6 to 105 fermions held together by a Coulomb-plus-linear potential

N identical fermions move in the three-dimensional continuum at zero total momentum, with H = Σpᵢ²/2m + Σv(rᵢⱼ) over all pairs and v(r) = r − 2/r. Units are ħ = m = 1. They have three spin states. Bound the bottom E of the spectrum when these hold 2 + 2 + 2, 4 + 4 + 3, 9 + 8 + 8 or 35 + 35 + 35 particles.

Bounds are rounded outwards (lower ones down, upper ones up), with each boson energy in the summary rounded up. Gaps come from the printed numbers.

Pairs. At zero total momentum H is the sum over pairs of ap² + v with a = 2/N (Hall–Post), so an even pair is above that operator's lowest even level, and an odd pair above its lowest odd one. Even pairs outnumber odd ones by at most Σ(column − row) over the Young diagram whose columns are the spin populations.
Stars. H is also half the sum, over each choice of a central particle, of the others moving independently around it in ap² + v with a = 1/(N − 1) (Lévy-Leblond). They must fill its levels by Pauli's rule. Let Fₙ be the sum of the lowest n states; labels such as 1p count the levels within a partial wave. A spin state with n particles then contributes [(N − n)Fₙ + nFₙ₋₁]/2.
Upper bounds come from determinants of oscillator orbitals, the lowest being exp(−r²/2s), filled in the order x, y, z, xx, xy, xz, yy, …. With Q quanta, their internal kinetic energy is (Q + (3/2)(N − 1))/2s, and their potential energy is a sum of Talmi integrals Iₖ, the means of v in the densities r²ᵏ exp(−r²/2s). As v is concave in r², any tangent α + λr² lies above it, and that solvable problem bounds E from the same side (envelope theory).

N = 2 + 2 + 2. At a = 1/3 the even and odd levels are at least −2.523 and 0.521. The diagram gives 3, so at least 6 of the 15 pairs are odd, and E ≥ 9 × (−2.523) + 6 × 0.521 ≥ −19.59. At a = 1/5 the lowest states are at or above −4.706 (1s) and −0.385 (1p ×3), so E ≥ 6 F₂ + 3 F₁ = 6 × (−5.091) + 3 × (−4.706) ≥ −44.67. The determinant has Q = 3 and ⟨H⟩ = 5.25/s + (33/4)I₀ + (9/2)I₁ + (9/4)I₂. At s = 0.177, I₀, I₁, … ≈ −3.1216, −1.6335, −0.94876, so ⟨H⟩ ≈ 29.661 − 35.239 and E ≤ −5.57. The tangent at r = 0.988 has α ≈ −2.5424 and λ ≈ 1.5430, so E ≤ 15α + 10.5√(12λ) ≤ 7.05.

N = 4 + 4 + 3. At a = 2/11 the even and odd levels are at least −5.232 and −0.575. The diagram gives −5, so at least 30 of the 55 pairs are odd, and E ≥ 25 × (−5.232) + 30 × (−0.575) ≥ −148.1. At a = 1/10 the lowest states are at or above −9.851 (1s) and −2.025 (1p ×3), so E ≥ 7 F₄ + 8 F₃ + 1.5 F₂ = 7 × (−15.926) + 8 × (−13.901) + 1.5 × (−11.876) ≥ −240.6. The determinant has Q = 8 and ⟨H⟩ = 11.5/s + (79/4)I₀ + (53/2)I₁ + (35/4)I₂. At s = 0.0892, I₀, I₁, … ≈ −4.866, −2.927, −2.087, so ⟨H⟩ ≈ 128.9 − 191.9 and E ≤ −63.0. The tangent at r = 0.75 has α ≈ −3.625 and λ ≈ 3.037, so E ≤ 55α + 23√(22λ) ≤ −11.3.

N = 9 + 8 + 8. At a = 2/25 the even and odd levels are at least −12.39 and −2.74. The diagram gives −68, so at least 184 of the 300 pairs are odd, and E ≥ 116 × (−12.39) + 184 × (−2.74) ≥ −1942. At a = 1/24 the lowest states are at or above −23.94 (1s), −5.80 (1p ×3), −5.76 (2s) and −2.25 (1d ×5), so E ≥ 8 F₉ + 21.5 F₈ + 8 F₇ = 8 × (−56.10) + 21.5 × (−53.85) + 8 × (−51.60) ≥ −2020. The determinant has Q = 35 and ⟨H⟩ = 35.5/s + (1093/16)I₀ + 138I₁ + (61/8)I₂ + 60I₃ + (417/16)I₄. At s = 0.0409, I₀, I₁, … ≈ −7.568, −4.830, −3.692, −3.017, −2.551, so ⟨H⟩ ≈ 868 − 1459 and E ≤ −591. The tangent at r = 0.595 has α ≈ −4.745 and λ ≈ 5.588, so E ≤ 300α + 71√(50λ) ≤ −236.

N = 35 + 35 + 35. At a = 2/105 the even and odd levels are at least −52.48 and −13.03. The diagram gives −1680, so at least 3570 of the 5460 pairs are odd, and E ≥ 1890 × (−52.48) + 3570 × (−13.03) ≥ −145705. At a = 1/104 the lowest states are at or above −103.99 (1s), −25.96 (1p ×3), −25.95 (2s), −11.46 (1d ×5), −11.44 (2p ×3), −11.43 (3s), −6.33 (1f ×7), −6.30 (2d ×5), −6.29 (3p ×3), −6.28 (4s) and −3.90 (1g ×9), so E ≥ 105 F₃₅ + 52.5 F₃₄ = 105 × (−431.33) + 52.5 × (−427.43) ≥ −67730. The determinant has Q = 315 and ⟨H⟩ = 235.5/s + ⟨V⟩. At s = 0.00923, ⟨H⟩ ≈ 25515 − 48076 and E ≤ −22561. The tangent at r = 0.366 has α ≈ −8.0137 and λ ≈ 21.763, so E ≤ 5460α + 471√(210λ) ≤ −11913.

Summary. The first bound puts every pair in the even level. The gap is between the best lower bound and the upper one, relative to the trial state's kinetic energy.
N | no Pauli rule | parity | stars | upper bound | gap
2 + 2 + 2 | −37.85 | −19.59 | −44.67 | −5.57 | 47% (parity)
4 + 4 + 3 | −287.8 | −148.1 | −240.6 | −63.0 | 66% (parity)
9 + 8 + 8 | −3717 | −1942 | −2020 | −591 | 156% (parity)
35 + 35 + 35 | −286541 | −145705 | −67730 | −22561 | 177% (stars)
Subtracting the energy of a Gaussian state of as many bosons proves that antisymmetry costs at least −19.59 + 31.00 = 11.41 for N = 6, −148.1 + 241.9 = 93.8 for N = 11, −1942 + 3147 = 1205 for N = 25 and −67730 + 243160 = 175430 for N = 105.